Bounds on the charge gap of furfural in the Hubbard model

The molecule is C₅H₄O₂, with the SMILES O=Cc1ccco1. Its seven heavy atoms, numbered in that order, have one π orbital each, and the seven bonds are 1–2–…–7 and 3–7. The Hamiltonian is H = −t Σ hᵢⱼ + Σ εᵢnᵢ + U Σ nᵢ↑nᵢ↓, where hᵢⱼ = Σσ (c†ᵢσ cⱼσ + h.c.) hops along a bond. Here t = 1 and U = 1, so energies are in units of t. The site energy εᵢ is −1 on oxygen 1, −2.5 on oxygen 7, and 0 elsewhere.

E(N) is the lowest energy of this finite lattice model with N π electrons and any spin. We bound Δ = E(9) + E(7) − 2E(8), the model's ionization energy less its electron affinity.

Bounds are rounded outwards (lower ones down, upper ones up). Differences and percentages come from the printed numbers.

The Hückel levels are −3.261, −1.782, −1.312, −0.709, 0.421, 1.347 and 1.796, so eight free electrons close a shell below a gap of 1.130. Atom by atom, the frontier orbitals are (0.45, −0.13, −0.55, −0.27, 0.36, 0.52, 0.01) at −0.709 and (0.42, −0.59, −0.17, 0.45, −0.02, −0.44, 0.21) at 0.421.

energy | N = 7 | N = 8 | N = 9 | second difference
free electrons | −13.419 | −14.128 | −13.707 | 1.130
least interaction energy | 0 | 1 | 2 | 0
best determinant found (upper bounds) | −11.501 | −11.650 | −10.720 | 1.079
Lanczos vector (upper bounds) | −11.588 | −11.750 | −10.795 | 1.117

The Lanczos vectors have spins 1/2, 0 and 1/2. To prove Δ > 0, lower bounds on E(7) and E(9) must add up to more than 2×(−11.750) = −23.500. For each N we minimize ⟨H⟩ over moments for which ⟨A†B⟩ is a positive semidefinite matrix and ⟨A†(Σnᵢ − N)⟩ = 0, and verify the dual solution in interval arithmetic. For N = 7 and 9 every multiplet has a member with total Sᶻ = ½, so that is fixed too. Rung 0 draws A and B from 1, cᵢσ, nᵢ, nᵢ↑nᵢ↓, cᵢ↑cᵢ↓ and the spins Sᵢ, and each later rung adds a family, all together with adjoints, spin-rotated images and i ↔ j.

rung | added | most moments | seconds | E(7) ≥ | E(8) ≥ | E(9) ≥ | Δ ≥ | Δ ≤
0 | – | 294 | 0.3 | −12.596 | −12.960 | −11.708 | −0.804 | 3.537
1 | nᵢ↓cᵢ↑ on the 7 atoms | 420 | 0.4 | −11.673 | −11.814 | −10.853 | 0.974 | 1.245
2 | Sᶻᵢcⱼ↑ + S⁻ᵢcⱼ↓ on the 7 bonds | 876 | 2.4 | −11.619 | −11.775 | −10.818 | 1.063 | 1.167
3 | Sᶻᵢcₖ↑ + S⁻ᵢcₖ↓ on the 8 pairs i, k two bonds apart | 1746 | 13 | −11.606 | −11.759 | −10.808 | 1.086 | 1.135
4 | c†ᵢσ cⱼσ′ and cᵢσ cⱼσ′ on the 7 bonds | 2241 | 23 | −11.604 | −11.758 | −10.806 | 1.090 | 1.133
5 | c†ⱼ↓cᵢ↑cᵢ↓ on the 7 bonds | 3053 | 41 | −11.597 | −11.755 | −10.801 | 1.102 | 1.127
6 | nᵢcⱼ↑ on the 7 bonds | 4089 | 96 | −11.593 | −11.753 | −10.798 | 1.109 | 1.123

Rung 1 is the first to prove Δ > 0. By the last, eight electrons are favoured over both 7 and 9 for every chemical potential between −11.750 + 11.593 = −0.157 and −10.798 + 11.750 = 0.952. Rung 3 shows that the determinants' 1.079 is too low. The last brackets on the three energies are 0.005, 0.003 and 0.003 wide, which makes that on Δ 0.014 wide, or 1.3% of the trial states' |Δ|.

Rung 4 gives these bounds when it is told less about the sector.

rung 4 with | E(7) ≥ | E(8) ≥ | E(9) ≥ | Δ ≥ | Δ ≤
no condition on Sᶻ | −11.622 | −11.758 | −10.822 | 1.056 | 1.133
only ⟨Σnᵢ⟩ = N | −11.622 | −11.758 | −10.822 | 1.056 | 1.133

These are some of the last rung's uncertified moments, with the trial states' in brackets.

moment | N = 7 | N = 8 | N = 9
⟨n₁⟩ | 1.206 (1.206) | 1.417 (1.417) | 1.681 (1.681)
⟨n₂⟩ | 0.760 (0.760) | 0.796 (0.796) | 1.102 (1.102)
⟨n₃⟩ | 0.779 (0.778) | 1.026 (1.027) | 1.080 (1.080)
⟨n₄⟩ | 0.898 (0.898) | 1.006 (1.006) | 1.160 (1.160)
⟨n₅⟩ | 0.955 (0.956) | 1.077 (1.077) | 1.103 (1.103)
⟨n₆⟩ | 0.685 (0.684) | 0.940 (0.940) | 1.081 (1.081)
⟨n₇⟩ | 1.716 (1.717) | 1.737 (1.737) | 1.792 (1.792)
Σ⟨nᵢ↑nᵢ↓⟩ | 1.688 (1.697) | 2.240 (2.245) | 2.814 (2.819)